Proving the ground-state spin of a 2×4 ladder as a site energy varies

The eight sites have one orbital each, and the 10 bonds are 1–2–3–4, 5–6–7–8, 1–5, 2–6, 3–7 and 4–8. The Hamiltonian is H = −t Σ hᵢⱼ + Σ εᵢnᵢ + U Σ nᵢ↑nᵢ↓, where hᵢⱼ = Σσ (c†ᵢσ cⱼσ + h.c.) hops along a bond. Here t = 1 and U = 4, so energies are in units of t. The site energy εᵢ is −2 on sites 1, 4, 5 and 8, and 0 elsewhere.

Let H(λ) be this Hamiltonian with the energy of sites 1, 4, 5 and 8 lowered by λ. E(S) is the finite model's lowest energy with seven electrons and total spin S. Which spin is lowest at each point of 0.5 ≤ λ ≤ 5?

Lower bounds are rounded down, intervals where the spin is proved are rounded inwards, and those that contain a crossing outwards. Percentages come from the printed intervals.

Values on a grid prove nothing in between, but each E is a minimum of functions linear in λ, and so is concave. It therefore lies above the chord through any two lower bounds, between their points, and below the straight line ⟨H(λ)⟩ of any one trial state, whose slope is that state's occupation of the shifted sites, with a minus sign. The lower bounds below come from verified Cholesky factorizations (the numbers of multiplets are 2352 for S = 1/2 and 1344 for S = 3/2; 30 s in all), and the lines from the lowest state at each point, rounded upwards.

λ | E(1/2) ≥ | line above E(1/2) | E(3/2) ≥ | line above E(3/2) | other spins ≥
0.5 | −15.7936 | −13.6601 − 4.2668λ | −15.6182 | −13.391 − 4.4541λ | −14.0955
1.2 | −18.8485 | −13.4899 − 4.4654λ | −18.8276 | −13.1649 − 4.7188λ | −17.0129
1.3 | −19.2965 | −13.452 − 4.4957λ | −19.3015 | −13.1161 − 4.7578λ | −17.4389
1.5 | −20.2248 | −13.0792 − 4.7636λ | −20.2609 | −13.0066 − 4.836λ | −18.2982
2 | −22.6608 | −12.685 − 4.9878λ | −22.7275 | −12.6686 − 5.0294λ | −20.4898
2.5 | −25.2214 | −12.0644 − 5.2627λ | −25.2884 | −12.2597 − 5.2114λ | −22.7419
3 | −27.9285 | −11.2291 − 5.5664λ | −27.9354 | −11.8187 − 5.3722λ | −25.0479
3.04 | −28.1516 | −11.1563 − 5.5905λ | −28.1505 | −11.7833 − 5.3839λ | −25.2345
3.5 | −30.7850 | −10.2958 − 5.854λ | −30.6560 | −11.3877 − 5.5051λ | −27.3979
5 | −40.0613 | −7.8443 − 6.4433λ | −39.1221 | −10.3728 − 5.7498λ | −34.6170

The lines above E(1/2) from λ = 3.5 and 5 meet at λ ≈ 4.16002, at a height of −34.6486. The nearest rival chord, under E(3/2), is at −34.3812 there and clears both ends too, so S = 1/2 on that whole interval. Between λ = 3.5 and 3.04, the chord under E(3/2) minus the line −10.2958 − 5.854λ above E(1/2) goes from 0.1288 to −0.05854, which gives S = 1/2 from 3.5 down to 3.184. Between λ = 1.3 and 1.2, the chord under E(1/2) minus the line −13.1161 − 4.7578λ above E(3/2) goes from 0.00474 to −0.02304, which gives S = 3/2 from 1.3 down to 1.283. The points were chosen one at a time, each near the middle of a long stretch that was still open. Using every interval's chords and the lines from its two ends, they decide this much:

point added | proved | share of the range left open
0.5 and 5 | S = 1/2 on (0.5, 0.68) and (4.24, 5) | 79%
2 | S = 1/2 on (0.5, 0.87) and (4.05, 5); S = 3/2 on (1.86, 2.08) | 66%
3 | S = 1/2 on (0.5, 0.87) and (3.9, 5); S = 3/2 on (1.86, 2.27) and (2.94, 3) | 57%
1.5 | S = 1/2 on (0.5, 0.96) and (3.9, 5); S = 3/2 on (1.42, 2.27) and (2.94, 3) | 45%
3.5 | S = 1/2 on (0.5, 0.96) and (3.06, 5); S = 3/2 on (1.42, 2.27) and (2.94, 3.01) | 26%
2.5 | S = 1/2 on (0.5, 0.96) and (3.06, 5); S = 3/2 on (1.42, 3.01) | 11%
1.2 | S = 1/2 on (0.5, 1.26) and (3.06, 5); S = 3/2 on (1.36, 3.01) | 3.3%
1.3 | S = 1/2 on (0.5, 1.279) and (3.057, 5); S = 3/2 on (1.283, 3.019) | 0.93%
3.04 | S = 1/2 on (0.5, 1.279) and (3.036, 5); S = 3/2 on (1.283, 3.033) | 0.16%

The doublet and the quartet cross somewhere in 1.279 ≤ λ ≤ 1.283. At λ = 1.3 their lines' slopes are −4.4957 and −4.7578, so raising λ favours the quartet. The quartet and the doublet cross somewhere in 3.033 ≤ λ ≤ 3.036. At λ = 3.04 their lines' slopes are −5.3839 and −5.5905, so raising λ favours the doublet.